Closed walks for free fermions on an infinite decorated chain of four sites per cell

Each site has one fermion mode, and the number of particles is free. H is the sum of h over all shifts of the site numbers by multiples of 4. Enclose the ground-state energy per cell, e₀, for
  (a) h = (c₁†c₂ − c₁†c₄ − c₁†c₅ − 2c₁†c₆ + c₂†c₃ + c₃†c₄ − 2c₄†c₇ + h.c.)
  (b) h = (−c₁†c₂ − 2c₁†c₄ − 2c₁†c₅ − 3c₁†c₆ − 2c₂†c₃ − 3c₃†c₄ − 3c₄†c₇ + h.c.) + 2c₁†c₁ + c₂†c₂
  (c) h = (−2c₁†c₂ − c₁†c₄ − c₁†c₅ − 2c₁†c₆ − c₂†c₃ − 3c₃†c₄ − 3c₄†c₇ + h.c.) + c₁†c₁ + c₂†c₂ + c₃†c₃ − c₄†c₄

Bounds, including intermediate ones, are rounded outwards (lower ones down, upper ones up). Percentages come from the rounded numbers as printed.

(a) Let T be the one-particle matrix, with traces per cell. Filling its negative levels gives e₀ = (tr T − S)/2, with S = tr |T|. S is bounded through the traces of powers of T, which are sums over closed walks. Here tr T = 0. Applied to each site's unit vector, T, T² and T³ give the nonzero amplitudes (with × marking repeats)
  site 1: {−2, −1 ×3, 1}, {−2 ×2, −1 ×2, 1 ×4, 2 ×2, 8}, {−18, −15 ×2, −8, −4, −2, −1 ×4, 1, 2 ×2, 4 ×2, 5, 8, 12}
  site 2: {−2, 1 ×2}, {−2 ×2, −1 ×2, 2 ×2, 6}, {−18, −5 ×2, −4, −2 ×5, 1 ×3, 2 ×2, 4, 5, 6, 12}
  site 3: {−2, 1 ×2}, {−2 ×2, 6}, {−14, −2 ×3, 4, 6, 10}
  site 4: {−2, −1, 1}, {−2 ×2, 1 ×2, 6}, {−14, −8, −2 ×3, −1 ×4, 1 ×2, 2 ×2, 4, 10}
Their squared norms add up to tr T² = 8 + 6 + 6 + 6 = 26, tr T⁴ = 86 + 54 + 44 + 46 = 230 and tr T⁶ = 1136 + 642 + 360 + 402 = 2540. By Hölder's inequality, √((tr T²)³/tr T⁴) ≤ S ≤ √(n tr T²) for n sites. That is √(26³/230) ≤ S ≤ √(4·26), or 8.7417 ≤ S ≤ 10.1981.

By the rows' sums of absolute values, every level has a size x between 0 and 6. Sum over the levels a polynomial that is nonnegative there, and whose only odd power is x:
  (2x − 5)²(6 − x)(x + 11) = −4x⁴ + 339x² − 1445x + 1650, so S ≤ (−4·230 + 339·26 + 1650·4)/1445 ≤ 10.0305
  (x² − 6x + 8)²(x² + 12x + 44) = x⁶ − 48x⁴ + 1200x² − 3456x + 2816, so S ≤ (2540 − 48·230 + 1200·26 + 2816·4)/3456 = 8491/864 ≤ 9.8276
  x(x − 3)²(6 − x)(2x² + 24x + 81) = −2x⁶ + 117x⁴ − 2349x² + 4374x, so S ≥ (2·2540 − 117·230 + 2349·26)/4374 ≥ 8.9721
Finally, e₀ = −S/2.

Hence −4.9138 ≤ e₀ ≤ −4.4860, a gap of 9.5% of the upper bound's depth below the spectrum's mean (at 0). A grid of wavevectors gives −4.859 (uncertified).

(b) Here tr T = 3. Applied to each site's unit vector, T, T² and T³ give the nonzero amplitudes
  site 1: {−3, −2 ×3, −1, 2}, {−7, −5 ×2, −4, 2, 3, 4 ×4, 6, 8, 12, 26}, {−112, −104, −89 ×2, −26, −24 ×2, −16, −14, −12, −8 ×4, −6, −5, −4, 12 ×2, 14, 17, 98}
  site 2: {−3, −2, −1, 1}, {−7, −2, 2, 3 ×3, 6, 8, 12, 15}, {−104, −90, −42, −30, −24, −12 ×2, −8 ×2, −6 ×2, −5, −4 ×2, 17, 20, 37}
  site 3: {−3 ×2, −2}, {−2, 8, 9 ×2, 12, 22}, {−117, −109, −90, −42, −30, −27 ×2, −24, −16, −6, 4, 14}
  site 4: {−3 ×2, −2}, {−4, 4 ×2, 8, 9 ×2, 12, 22}, {−117, −112, −109, −27 ×2, −26, −14, −12, −8 ×4, −4, 8, 20}
So tr T² = 26 + 15 + 22 + 22 = 85, tr T⁴ = 1112 + 553 + 858 + 902 = 3425 and tr T⁶ = 52336 + 24759 + 38872 + 41324 = 157291. By Hölder's inequality, √(85³/3425) ≤ S ≤ √(4·85), or 13.3905 ≤ S ≤ 18.4391.

Now x ≤ 12:
  (x − 4)²(12 − x)(x + 20) = −x⁴ + 288x² − 2048x + 3840, so S ≤ (−3425 + 288·85 + 3840·4)/2048 ≤ 17.7808
  (x² − 9x + 15)²(x² + 18x + 96) = x⁶ − 117x⁴ + 6021x² − 21870x + 21600, so S ≤ (157291 − 117·3425 + 6021·85 + 21600·4)/21870 ≤ 16.2209
  x(x − 6)²(12 − x)(x² + 24x + 162) = −x⁶ + 234x⁴ − 18792x² + 69984x, so S ≥ (157291 − 234·3425 + 18792·85)/69984 ≥ 13.6196
Finally, e₀ = (3 − S)/2.

Hence −6.6105 ≤ e₀ ≤ −5.3098, a gap of 19% of the upper bound's depth below the spectrum's mean (at 3/2). A grid of wavevectors gives −6.325.

(c) Here tr T = 2. Applied to each site's unit vector, T, T² and T³ give the nonzero amplitudes
  site 1: {−2 ×2, −1 ×3, 1}, {−2 ×2, 1 ×4, 2 ×4, 5 ×2, 12}, {−42, −35 ×2, −18 ×2, −12 ×2, −5 ×4, −4 ×2, −2 ×2, −1 ×4, 4 ×2, 16}
  site 2: {−2 ×2, −1, 1}, {−2 ×3, 2 ×2, 4 ×2, 5 ×2, 10}, {−42, −35 ×2, −19 ×2, −4 ×4, −2 ×4, 3 ×2, 4 ×2, 20}
  site 3: {−3 ×2, −1, 1}, {−2, 5 ×2, 9 ×2, 20}, {−92 ×2, −42, −27 ×2, −19 ×2, −5 ×2, 4 ×2, 9 ×2, 22}
  site 4: {−3 ×2, −1 ×2}, {1 ×2, 5 ×2, 9 ×2, 20}, {−92 ×2, −42, −27 ×2, −20, −18 ×2, −10 ×2, −2 ×2, −1 ×2, 3 ×2}
So tr T² = 12 + 10 + 20 + 20 = 62, tr T⁴ = 222 + 202 + 616 + 614 = 1654 and tr T⁶ = 5582 + 5466 + 21600 + 21426 = 54074. By Hölder's inequality, √(62³/1654) ≤ S ≤ √(4·62), or 12.0038 ≤ S ≤ 15.7481.

Now x ≤ 8:
  (2x − 7)²(8 − x)(x + 15) = −4x⁴ + 627x² − 3703x + 5880, so S ≤ (−4·1654 + 627·62 + 5880·4)/3703 ≤ 15.0630
  (x² − 8x + 13)²(x² + 16x + 77) = x⁶ − 89x⁴ + 3771x² − 13312x + 13013, so S ≤ (54074 − 89·1654 + 3771·62 + 13013·4)/13312 ≤ 14.4774
Finally, e₀ = (2 − S)/2.

Hence −6.2387 ≤ e₀ ≤ −5.0019, a gap of 21% of the upper bound's depth below the spectrum's mean (at 1). A grid of wavevectors gives −5.972.